Where Temple's bound loses for ¹A₁′, ³A₂″ and ³E′ in two electrons on six charges 1/3 (centred trigonal bipyramid, R = 5 bohr)

Two electrons move in the continuum around fixed point charges: X(2) and X(3) are the poles of a trigonal bipyramid and X(4), X(5) and X(6) its equator, all at a distance R from X(1) at its centre, where R = 5. In atomic units Ĥ = h₁ + h₂ + 1/r₁₂, with h = −∇²/2 − (1/3)/r_X(1) − (1/3)/r_X(2) − (1/3)/r_X(3) − (1/3)/r_X(4) − (1/3)/r_X(5) − (1/3)/r_X(6). Energies omit the Coulomb energy among the centres, 5·(1/9)/5 + 6·(1/9)/7.071 + 3·(1/9)/8.66 + (1/9)/10 ≈ 0.255. The point group is D3h, with X(1) at (0, 0, 0), X(2) at (0, 0, 5.00) and X(4) at (5.00, 0, 0) and the others placed by symmetry. In each of the sectors ¹A₁′ (totally symmetric), ³A₂″ (transforming like z) and ³E′ (transforming like x), the levels are E₀ ≤ E₁ ≤ …, with each multiplet counted once. How is a trial function's residual spread over kinetic energy, and what does weighting it gain?

Bounds are rounded outwards (lower ones and ρ down, upper ones up), and gaps and percentages come from the printed numbers. Gaps, w and w·m are rounded up, and shares of ‖r‖² down.

Certified lower bounds on the levels of h include −0.3788 (1a₁′), −0.2845 (1a₂″), −0.2759 (1e′), −0.2255 (2a₁′), −0.2176 (3a₁′), −0.1846 (2e′), −0.1488 (2a₂″), −0.1455 (3e′) and −0.1330 (3a₂″). Their sums bound the levels of Ĥ, as the repulsion is positive. Bazley's projection, 1/r₁₂ ≥ (Q r₁₂ Q)⁻¹ with Q spanned by the pairs of 32 orbitals, restores part of it:

sector | some low configurations without repulsion | Bazley's E₀ ≥ | Bazley's E₁ ≥
¹A₁′ | (1a₁′)² −0.7576, 1a₁′ 2a₁′ −0.6043, 1a₁′ 3a₁′ −0.5964 | −0.5568 | −0.4788
³A₂″ | 1a₁′ 1a₂″ −0.6633, 1a₁′ 2a₂″ −0.5276, 1a₁′ 3a₂″ −0.5118 | −0.5183 | −0.4788
³E′ | 1a₁′ 1e′ −0.6547, 1a₁′ 2e′ −0.5634, 1a₁′ 3e′ −0.5243 | −0.5086 | −0.4788

For a normalized ψ of K symmetrized correlated Gaussians, λ = ⟨Ĥ⟩ is an upper bound and r = (Ĥ − λ)ψ is the residual. If λ < ρ ≤ E₁, then (Ĥ − E₀)(Ĥ − ρ) ≥ 0, which gives Temple's E₀ ≥ λ − ‖r‖²/(ρ − λ). Even with half its kinetic energy, h is certified to stay above −0.46. So with T the electrons' kinetic energy and any s > 0, Ĥ + c ≥ (T + s)/2 for c = 0.92 + s/2. Dividing the product by Ĥ + c discounts the residual's short wavelengths, and gives the weighted bound E₀ ≥ λ − μ(ρ + c)/(ρ − λ) for a certified μ ≥ 2⟨r|(T + s)⁻¹|r⟩. Both norms are rounded up far enough to cover the rounding of λ.

Both norms come from m(t) = ⟨r|exp(−tT)|r⟩, in which kinetic energies above about 1/t are damped: ‖r‖² = m(0), and μ must be at least 2∫exp(−st)m(t)dt over t > 0. That integrand is convex, so trapezoids overestimate it, and any μ ≥ Σ w·m will do. The weight w is exp(−st) times the lengths of the intervals beside t, with 2/s for the unbounded one. Each sector's first table has m for several bases, and that sum for the largest, all rounded up. Its second compares some smaller bases' gaps with their error, estimated by the height δ of their λ above the best one.

¹A₁′ has ρ = −0.479, s = 0.2 and c = 1.02:

t | m, K = 4 | m, K = 16 | m, K = 64 | w | w·m
0 | 0.0142 | 0.00456 | 0.00109 | 0.00200 | 2.18×10⁻⁶
0.002 | not computed | not computed | 0.000186 | 0.0100 | 1.86×10⁻⁶
0.01 | not computed | 0.00192 | 6.56×10⁻⁵ | 0.0480 | 3.15×10⁻⁶
0.05 | 0.00874 | 0.000745 | 2.01×10⁻⁵ | 0.189 | 3.80×10⁻⁶
0.2 | 0.00512 | 0.000282 | 5.86×10⁻⁶ | 0.913 | 5.36×10⁻⁶
1 | 0.00135 | 6.79×10⁻⁵ | 9.88×10⁻⁷ | 3.93 | 3.89×10⁻⁶
5 | 0.000122 | 4.57×10⁻⁶ | 7.04×10⁻⁸ | 5.16 | 3.64×10⁻⁷

The sum is at most 2.07×10⁻⁵. With μ = 2.07×10⁻⁵ and λ = −0.555563 the gap is 2.07×10⁻⁵·0.541/0.076563 ≤ 0.000147, against Temple's 0.00109/0.076563 ≤ 0.0143. So E₀ ∈ [−0.555710, −0.555563].

K | λ | δ | ‖r‖² | μ | Temple gap/δ | weighted gap/δ
1 | −0.533 | 0.0226 | 0.0189 | 0.0367 | 15 | 16
2 | −0.542 | 0.0136 | 0.0167 | 0.0262 | 19 | 17
4 | −0.5499 | 0.00566 | 0.0142 | 0.0131 | 35 | 18
8 | −0.5543 | 0.00126 | 0.00774 | 0.00282 | 82 | 16
16 | −0.55521 | 0.000353 | 0.00456 | 0.000829 | 170 | 17

³A₂″ has ρ = −0.479, s = 0.2 and c = 1.02:

t | m, K = 4 | m, K = 16 | m, K = 64 | w | w·m
0 | 0.00925 | 0.00373 | 0.000755 | 0.00200 | 1.51×10⁻⁶
0.002 | not computed | not computed | 7.58×10⁻⁵ | 0.0100 | 7.58×10⁻⁷
0.01 | not computed | 0.00128 | 2.96×10⁻⁵ | 0.0480 | 1.43×10⁻⁶
0.05 | 0.00442 | 0.000427 | 1.04×10⁻⁵ | 0.189 | 1.97×10⁻⁶
0.2 | 0.00225 | 0.000167 | 3.79×10⁻⁶ | 0.913 | 3.47×10⁻⁶
1 | 0.000685 | 3.87×10⁻⁵ | 7.96×10⁻⁷ | 3.93 | 3.13×10⁻⁶
5 | 8.26×10⁻⁵ | 3.61×10⁻⁶ | 5.94×10⁻⁸ | 5.16 | 3.07×10⁻⁷

The sum is at most 1.26×10⁻⁵. With μ = 1.26×10⁻⁵ and λ = −0.517452 the gap is 1.26×10⁻⁵·0.541/0.038452 ≤ 0.000178, against Temple's 0.000755/0.038452 ≤ 0.0197. So E₀ ∈ [−0.517630, −0.517452].

K | λ | δ | ‖r‖² | μ | Temple gap/δ | weighted gap/δ
1 | −0.500 | 0.0175 | 0.0138 | 0.0248 | 38 | 37
2 | −0.5098 | 0.00765 | 0.0119 | 0.0131 | 51 | 30
4 | −0.5140 | 0.00345 | 0.00925 | 0.00650 | 77 | 29

³E′ has ρ = −0.479, s = 0.2 and c = 1.02:

t | m, K = 4 | m, K = 16 | m, K = 64 | w | w·m
0 | 0.00865 | 0.00374 | 0.000939 | 0.00200 | 1.88×10⁻⁶
0.002 | not computed | not computed | 0.000161 | 0.0100 | 1.61×10⁻⁶
0.01 | not computed | 0.00140 | 5.73×10⁻⁵ | 0.0480 | 2.76×10⁻⁶
0.05 | 0.00414 | 0.000584 | 2.19×10⁻⁵ | 0.189 | 4.14×10⁻⁶
0.2 | 0.00229 | 0.000258 | 7.86×10⁻⁶ | 0.913 | 7.18×10⁻⁶
1 | 0.000857 | 5.54×10⁻⁵ | 1.64×10⁻⁶ | 3.93 | 6.45×10⁻⁶
5 | 9.99×10⁻⁵ | 5.31×10⁻⁶ | 1.27×10⁻⁷ | 5.16 | 6.56×10⁻⁷

The sum is at most 2.47×10⁻⁵. With μ = 2.47×10⁻⁵ and λ = −0.507549 the gap is 2.47×10⁻⁵·0.541/0.028549 ≤ 0.000469, against Temple's 0.000939/0.028549 ≤ 0.0329. So E₀ ∈ [−0.508018, −0.507549].

K | λ | δ | ‖r‖² | μ | Temple gap/δ | weighted gap/δ
1 | −0.490 | 0.0175 | 0.0133 | 0.0247 | 69 | 69
2 | −0.4995 | 0.00805 | 0.0118 | 0.0139 | 72 | 46
4 | −0.5034 | 0.00415 | 0.00865 | 0.00722 | 85 | 39
8 | −0.5062 | 0.00135 | 0.00686 | 0.00267 | 187 | 39

At most 2.72 m(t) of ‖r‖² can lie at kinetic energies T < 1/t, so the rest lies higher. That share is shown for the largest basis, using a lower bound on its ‖r‖². The table also gives the factors by which the error and the two norms fall as K grows, and the enclosure's width relative to the ionization energy (the ion's ground energy, from a separate trial function, less this level's upper bound: −0.379 + 0.555 = 0.176 for ¹A₁′, −0.379 + 0.517 = 0.138 for ³A₂″, −0.379 + 0.507 = 0.128 for ³E′).

sector | share of ‖r‖² | K | δ falls by | μ by | ‖r‖² by | width | seconds for the largest basis
¹A₁′ | 1 − 2.72·6.56×10⁻⁵/0.00108 ≥ 83% at T > 100 | 4 → 16 | 16 | 16 | 3.1 | 0.084% | 42
³A₂″ | 1 − 2.72·7.58×10⁻⁵/0.000753 ≥ 72% at T > 500 | 1 → 4 | 5.1 | 3.8 | 1.5 | 0.13% | 41
³E′ | 1 − 2.72·5.73×10⁻⁵/0.000937 ≥ 83% at T > 100 | 2 → 8 | 6.0 | 5.2 | 1.7 | 0.37% | 41